Partition function of an Ising antiferromagnet on a Möbius ladder of 6 rungs

Spins σ = ±1 on sites a to l have H = −ΣJσσ′ over 18 bonds.
J = −1: ab, ag, al, bc, bh, cd, ci, de, dj, ef, ek, fg, fl, gh, hi, ij, jk, kl
Bound ln Z at kT = 2.

Bounds are rounded outwards (lower ones down, upper ones up), and the gaps between them come from the printed numbers.

As a trial state, keep only the tree ag, al, bh, cd, ci, dj, ef, ek, fl, hi, jk. Correlations multiply along it, with t = tanh(1/2) = 0.4621, so the other bonds' J⟨σσ⟩ are: ab via lfekjdcih, −t¹⁰; bc via hi, t³; de via jk, t³; fg via la, t³; gh via alfekjdci, −t¹⁰; ij via cd, t³; kl via ef, t³. Gibbs–Bogoliubov adds (5t³ − 2t¹⁰)/T to 12 ln 2 + 11 ln cosh(1/2), so ln Z ≥ 9.885. Retuning the tree's correlations gives 10.071, with ek moving most, to −0.73.

If a random tree contains each bond with probability ρ, then H is the mean of tree models with couplings J/ρ, and convexity bounds ln Z from above. With the two trees
ag, al, bh, ci, de, dj, ek, fg, hi, ij, kl
ab, ag, bc, cd, ci, dj, ef, fg, fl, gh, jk
equally likely, ln Z ≤ 12 ln 2 + 7 ln cosh(1) + 4 ln cosh(1/2) ≤ 11.835. Over all 8,112 spanning trees, ρ is the effective resistance: 15/26 on ag, bh, ci, dj, ek, fl; 49/78 on ab, al, bc, cd, de, ef, fg, gh, hi, ij, jk, kl. That gives 11.654.

Any n sites can hold Σρ ≤ n − 1, and within that limit the best ρ evens out |J|/ρ. The densest part is the whole graph, with Σ|J| = 18 for eleven tree bonds. So ln Z ≤ 12 ln 2 + 11 ln cosh(9/11) ≤ 11.650, whatever the signs.

Splitting Z by the relative signs of some spins merges them into one, which feels the sum of their fields. Each line bounds one branch's ln Z with its own best ρ, after any constant ΣJσσ′/T among the merged spins.
a = f: field −b − e − 2g − 2l; 11 ln 2 + 2 ln cosh(1) + 8 ln cosh(7/8) ≤ 11.229
a = −f: field −b + e; 11 ln 2 + 8 ln cosh(3/4) + 2 ln cosh(1/2) ≤ 9.931
a = f = h: field −2b − e − 3g − i − 2l; 10 ln 2 + ln cosh(3/2) + 2 ln cosh(1) + 6 ln cosh(11/12) ≤ 10.886
a = f = −h: field −e − g + i − 2l; 10 ln 2 + ln cosh(1) + 6 ln cosh(5/6) + 2 ln cosh(1/2) ≤ 9.485
a = −f = h: field −2b + e − g − i; 10 ln 2 + ln cosh(1) + 6 ln cosh(5/6) + 2 ln cosh(1/2) ≤ 9.485
a = −f = −h: field e + g + i; 10 ln 2 + 6 ln cosh(3/4) + 3 ln cosh(1/2) ≤ 8.842
a = f = h = c: field −3b − d − e − 3g − 2i − 2l; 9 ln 2 + 2 ln cosh(3/2) + 6 ln cosh(1) ≤ 10.552
a = f = h = −c: field −b + d − e − 3g − 2l; 9 ln 2 + ln cosh(3/2) + ln cosh(1) + 4 ln cosh(7/8) + 2 ln cosh(1/2) ≤ 9.137
a = f = −h = c: field −b − d − e − g − 2l; 9 ln 2 + ln cosh(1) + 4 ln cosh(7/8) + 3 ln cosh(1/2) ≤ 8.401
a = f = −h = −c: field b + d − e − g + 2i − 2l; 9 ln 2 + 6 ln cosh(1) + 2 ln cosh(1/2) ≤ 9.082
a = −f = h = c: field −3b − d + e − g − 2i; 9 ln 2 + ln cosh(3/2) + ln cosh(1) + 4 ln cosh(7/8) + 2 ln cosh(1/2) ≤ 9.137
a = −f = h = −c: field −b + d + e − g; 9 ln 2 + 4 ln cosh(3/4) + 4 ln cosh(1/2) ≤ 7.752
a = −f = −h = c: field −b − d + e + g; 9 ln 2 + 4 ln cosh(3/4) + 4 ln cosh(1/2) ≤ 7.752
a = −f = −h = −c: field b + d + e + g + 2i; 9 ln 2 + ln cosh(1) + 4 ln cosh(7/8) + 3 ln cosh(1/2) ≤ 8.401
The table sums Z over these branches and those of further splits, giving each its own retuned tree for the lower bound. The spins are picked greedily for the upper bound, in an untimed search. Gaps are relative to ln Z − 12 ln 2, which by enumeration is 2.407.
spins merged | ln Z ≥ | ln Z ≤ | gap | time
af | 10.257 | 11.471 | 50% | 0.09 s
afh | 10.383 | 11.370 | 41% | 0.2 s
afhc | 10.537 | 11.280 | 31% | 0.2 s
afhcd | 10.646 | 11.022 | 16% | 0.4 s
afhcdk | 10.716 | 10.842 | 5.2% | 0.2 s
afhcdki | 10.725 | 10.726 | 0.042% | 0.1 s

Of six rings of 4 bonds, none is frustrated. Enumeration gives the levels −14 (×12), −12 (×24), −10 (×24), −8 (×120), … and ln Z = 10.725. Bethe's choice ρ = 1 gives 10.480, which the bounds already show to be too low. At other temperatures, without branching, ln Z is bounded as follows.
T | tree ≥ | exact | reweighted ≤
8 | 8.40 | 8.46 | 8.55
4 | 8.67 | 8.90 | 9.22
1 | 15.85 | 16.78 | 19.11
1/2 | 29.40 | 30.52 | 36.71